Bounds on the magnetization curve of the mixed-spin (1/2, 1) Heisenberg antiferromagnet on a 1/4-depleted diamond lattice, J = (1, 1, 1)

Spins 1/2 (A sites) and 1 (B sites) sit on an infinite diamond lattice with 1/4 of its sites removed. Its 3D cell has six sites (A1, A2, B1 to B4), and B4(0,0,1) is B4 shifted by (0,0,1) cells. Each cell's ten bonds form three symmetry classes:
class 1, J₁ = 1: A1–B1, A1–B2, A2–B3, A2–B4 (making three-site paths)
class 2, J₂ = 1: B1–B4(0,0,1), B1–B4(1,0,1), B2–B3(0,−1,0), B2–B3(1,−1,0) (making chains)
class 3, J₃ = 1: A1–A2, A1–A2(1,0,0) (making chains)
H = Σ J Sᵢ·Sⱼ − h Σ Sᶻᵢ counts each bond once, with ħ = 1. Bound the ground-state energy per site e at every h ≥ 0, and the field h* at which all spins become polarized.

Decimal bounds and ranges are rounded outwards (lower ends down, upper ends up). Gaps and the trial energy's size come from the rounded bounds.

Let c₁, c₂, c₃ be the mean of ⟨S·S⟩ over each class, and m that of ⟨Sᶻ⟩, which by site letter is m = (1/3)m(A) + (2/3)m(B). Then e = (2/3)c₁ + (2/3)c₂ + (1/3)c₃ − hm. A piece with total spin T has Tᶻ ≤ T, so any rising line under its levels, plotted against T, is an operator inequality in Tᶻ. Averaged over the piece's symmetry copies, it holds for these means in any state. S₁, S₂, … are a piece's spins as listed, and a sum of spins shares its letter with its quantum number.

The bond A1–B1 has levels −1, 1/2 at T = 1/2, 3/2, so c₁ ≥ max[−1, (3/2)m(A) + (3/2)m(B) − 7/4].
The bond B1–B4(0,0,1) has levels −2, −1, 1 at T = 0, 1, 2, so c₂ ≥ max[−2, 2m(B) − 2, 4m(B) − 3].
The bond A1–A2 has levels −3/4, 1/4 at T = 0, 1, so c₃ ≥ max[−3/4, 2m(A) − 3/4].
(a) On the two-arm star {B1, A1, B4(0,0,1)}, K = S₂+S₃ and T = S₁+K give S₁·K = (1/2)T(T+1) − (1/2)K(K+1) − 1. Its lowest level for each T is −5/2, −1, 3/2 at T = 1/2, 3/2, 5/2, and Tᶻ averages to m(A) + 2m(B). So
  c₁ + c₂ ≥ max[−5/2, (3/2)m(A) + 3m(B) − 13/4, (5/2)m(A) + 5m(B) − 19/4].
(b) On the four-arm star {A1, A2, A2(1,0,0), B1, B2}, K = S₂+S₃+S₄+S₅ and T = S₁+K give S₁·K = (1/2)T(T+1) − (1/2)K(K+1) − 3/8. Its lowest level for each T is −1, −3/2, −2, 3/2 at T = 1/2, 3/2, 5/2, 7/2, and Tᶻ averages to 3m(A) + 2m(B). So
  2c₁ + 2c₃ ≥ max[−2, (21/2)m(A) + 7m(B) − 43/4].
(c) On the three-arm star {B1, A1, B4(0,0,1), B4(1,0,1)}, K = S₂+S₃+S₄ and T = S₁+K give S₁·K = (1/2)T(T+1) − (1/2)K(K+1) − 1. Its lowest level for each T is −5/2, −7/2, −1, 5/2 at T = 1/2, 3/2, 5/2, 7/2, and Tᶻ averages to m(A) + 3m(B). So
  c₁ + 2c₂ ≥ max[−7/2, (5/2)m(A) + (15/2)m(B) − 29/4, (7/2)m(A) + (21/2)m(B) − 39/4].

Minimizing e under these, with c₁ ≤ 1/2, c₂ ≤ 1, c₃ ≤ 1/4, |m(A)| ≤ 1/2 and |m(B)| ≤ 1, gives a broken line:
h | optimal c₁, c₂, c₃ | optimal m(A), m(B) | e ≥
0 to 8/3 | −21/32, −91/64, −11/32 | 13/64, 37/128 | −3/2 − (25/96)h
8/3 to 13/4 | −15/28, −1, −13/28 | 1/7, 1/2 | −33/28 − (8/21)h
13/4 to 5 | −83/140, −3/5, −57/140 | 6/35, 3/5 | −391/420 − (16/35)h
5 to 27/5 | −2/5, −3/5, −3/20 | 3/10, 3/5 | −43/60 − (1/2)h
above 27/5 | 1/2, 1, 1/4 | 1/2, 1 | 13/12 − (5/6)h
As e is concave in h, and its slope is at least −5/6, only the corners need proof, each by a positive combination of the inequalities:
  h = 0: e = (1/3)(c₁ + c₃) + (1/3)(c₁ + 2c₂) ≥ −1/3 − 7/6 = −3/2
  h = 8/3: e = (2/9)(c₂ − 2m(B)) + (1/9)(c₃ − 2m(A)) + (2/9)(2c₁ + 2c₂ − 3m(A) − 6m(B)) + (2/9)(c₁ + c₃) ≥ −4/9 − 1/12 − 13/9 − 2/9 = −79/36
  h = 13/4: e = (1/6)(c₂ − 4m(B)) + (1/6)(c₃ − 2m(A)) + (1/4)(2c₁ + 2c₂ − 3m(A) − 6m(B)) + (1/6)(c₁ + c₃) ≥ −1/2 − 1/8 − 13/8 − 1/6 = −29/12
  h = 5: e = (4/15)(2c₁ − 3m(A) − 3m(B)) + (8/15)(c₂ − 4m(B)) + (1/3)(c₃ − 2m(A)) + (1/15)(2c₁ + 2c₂ − 3m(A) − 6m(B)) ≥ −14/15 − 8/5 − 1/4 − 13/30 = −193/60
  h = 27/5: e = (4/15)(2c₁ − 3m(A) − 3m(B)) + (8/15)(c₂ − 4m(B)) + (1/3)(c₃ − 2m(A)) + (1/15)(2c₁ + 2c₂ − 5m(A) − 10m(B)) ≥ −14/15 − 8/5 − 1/4 − 19/30 = −41/12

Trial states give upper bounds. In the cone state the spins have azimuth 0° at A1, 180° at A2, 180° at B1, 180° at B2, 0° at B3, 0° at B4 in every cell, and one polar angle θ. So e ≤ −(13/12) sin²θ + (13/12) cos²θ − (5/6)h cos θ, which is least at cos θ = (5/26)h, up to 1.
State 1 has A1, B3 and B4 down and the rest up: c₁ = −1/2, c₂ = −1, c₃ = −1/4 and m = 0, so e ≤ −13/12.
State 2 has all spins up: c₁ = 1/2, c₂ = 1, c₃ = 1/4 and m = 5/6, so e ≤ 13/12 − (5/6)h.

The pieces are added one at a time below. Gaps are relative to 1.083, the size of the trial energy at h = 0. The last column is what the inequalities allow once e is at most the trial energy, before that is rounded.
h | e ≥ from bonds | with (a) | with (b) | with (c) | e ≤ | gap | m over its saturated value
0 | −2.250 | −1.917 | −1.834 | −1.500 | −1.083 (state 1) | 39% | ≤ 0.50
1 | −2.250 | −2.084 | −1.917 | −1.761 | −1.163 (cone) | 55% | ≤ 0.62
2 | −2.250 | −2.250 | −2.084 | −2.021 | −1.403 (cone) | 57% | ≤ 0.72
3 | −2.584 | −2.417 | −2.322 | −2.322 | −1.804 (cone) | 48% | 0.12 to 0.81
4 | −2.917 | −2.817 | −2.760 | −2.760 | −2.365 (cone) | 36% | 0.25 to 0.91
5 | −3.250 | −3.217 | −3.217 | −3.217 | −3.086 (cone) | 12% | 0.45 to 1.00

Above h = 27/5 the lower bound equals the polarized state's energy, so h* ≤ 27/5. The cone is lower than that state up to h = 26/5. Small tilts εu, with u = −3, 3, 2, 2, −2, −2 on A1, A2, B1, B2, B3, B4, do better. As Σ(uᵢ − uⱼ)² is 100, 64 and 72 by class, they change a cell's energy by ε²/2 times hΣSᵢuᵢ² − ΣJSᵢSⱼ(uᵢ − uⱼ)² = 25h − 132, which is negative for h < 132/25. So 5.280 ≤ h* ≤ 5.400.